A particle in a floor plan of seven rectangles

· A B C
D E F ·
G · · ·

The columns are 4, 2, 2 and 3 wide, and the rows, from the top, 1, 3 and 2 high. Bound the lowest eigenvalue λ of the continuum −∇² in the lettered region, with ψ = 0 on its walls. Is the five-point finite-difference eigenvalue a bound here?

Bounds are rounded outwards (lower ones down, upper ones up). Gaps and percentages come from the printed bounds.

Enlarging the region lowers λ, so the enclosing 11×6 box gives λ ≥ π²(1/121 + 1/36) ≥ 0.3557. Rounding it into a disc of the same area 39 also lowers it (Faber–Krahn), so λ ≥ 2.4048²π/39 ≥ 0.4658. Along a wall-to-wall chord of length ℓ, the kinetic energy is at least π²/ℓ² per unit probability. Summed over the axis-parallel chords through a point, 1/ℓ² is 1/64 + 1/25 = 89/1600 in D; 1/64 + 1/16 = 5/64 in E and F; 1/49 + 1/16 = 65/784 in A and B; 1/25 + 1/16 = 41/400 in G; 1/49 + 1 = 50/49 in C. So λ ≥ 89π²/1600 ≥ 0.5489.

The inscribed 4×5 rectangle DG gives λ ≤ 41π²/400 ≤ 1.012. A better trial state mixes the normalized ground states of three rectangles, each extended by zero: u₁ on DG (4×5, level 1.012), u₂ on ABEF (4×4, level 1.234) and u₃ on DEF (8×3, level 1.251). Where they overlap, (∫uᵢuⱼ, ∫∇uᵢ·∇uⱼ) is (0.439, 0.242) for u₁u₃; (0.534, 0.413) for u₂u₃. These are rounded to the safe side, and ψ = 10u₁ + u₂ + 5u₃ has ∫ψ² ≥ 175.24 and ∫|∇ψ|² ≤ 162.039, so λ ≤ 0.9247.

Hersch's method gives each shared edge its own number p, and adds p∫ψ² over that edge to the energy on one side and −p∫ψ² on the other, which changes nothing in total. Each rectangle then separates into intervals with these Robin coefficients at their ends (∞ at walls), and λ is at least the lowest rectangle's level. The table gives each interval's two coefficients and its ground state, with rounded constants and coordinates measured within the rectangle, and adds up the exact levels, each rounded down.

rectangle | x ends: ground state | y ends: ground state | level ≥
A | (∞, 0.6): sin(1.05x) | (−1.1, ∞): sinh(0.553(1−y)) | 1.093 − 0.307 = 0.786
B | (−0.6, 3): sinh(0.489(2−x) + 0.16) | (−0.6, ∞): sin(1.05(1−y)) | −0.240 + 1.108 = 0.868
C | (−3, ∞): sinh(3.00(3−x)) | (∞, ∞): sin(πy) | −9.000 + 9.869 = 0.869
D | (∞, 0.2): sin(0.490x) | (0.4, ∞): sin(0.697(3−y)) | 0.239 + 0.486 = 0.725
E | (−0.2, 0.4): sin(0.133(2−x) + 0.32) | (∞, 1.1): sin(0.831y) | 0.017 + 0.691 = 0.708
F | (−0.4, ∞): sin(0.380(2−x)) | (∞, 0.6): sin(0.749y) | 0.144 + 0.560 = 0.704
G | (∞, ∞): sin(πx/4) | (∞, −0.4): sin(0.380y) | 0.616 + 0.144 = 0.760

Hence λ ≥ 0.704, set by F. Subdividing tightens this. Each row below uses the optimal p on its grid for the lower bound, and Rayleigh–Ritz with piecewise biquadratic functions for the upper one. Graded parts grow as 1:3:5:… from both ends.

parts per side | numbers p | functions | lower | upper | gap/upper | time
1 | 7 | 15 | 0.727 | 0.841 | 14% | 7 ms
2 equal | 42 | 85 | 0.766 | 0.827 | 7.4% | 10 ms
4 equal | 196 | 393 | 0.793 | 0.822 | 3.5% | 30 ms
8 equal | 840 | 1681 | 0.806 | 0.820 | 1.7% | 0.2 s
8 graded | 840 | 1681 | 0.8118 | 0.8181 | 0.77% | 80 ms
16 graded | 3472 | 6945 | 0.8160 | 0.8178 | 0.22% | 0.5 s

The certificate's 0.704 closes 58% of the gap between the chords' 0.5489 and the upper bound 0.8178.

On a box, the five-point Laplacian always underestimates λ. On this region it gives, in floating point:

spacing | inner points | eigenvalue | verdict
1/2 | 123 | 0.8281 | too high
1/3 | 301 | 0.8251 | too high
1/4 | 557 | 0.8232 | too high
1/6 | 1303 | 0.8213 | too high
1/8 | 2361 | 0.8203 | too high
1/12 | 5413 | 0.8193 | too high
1/16 | 9713 | 0.8188 | too high

So it is not a lower bound here.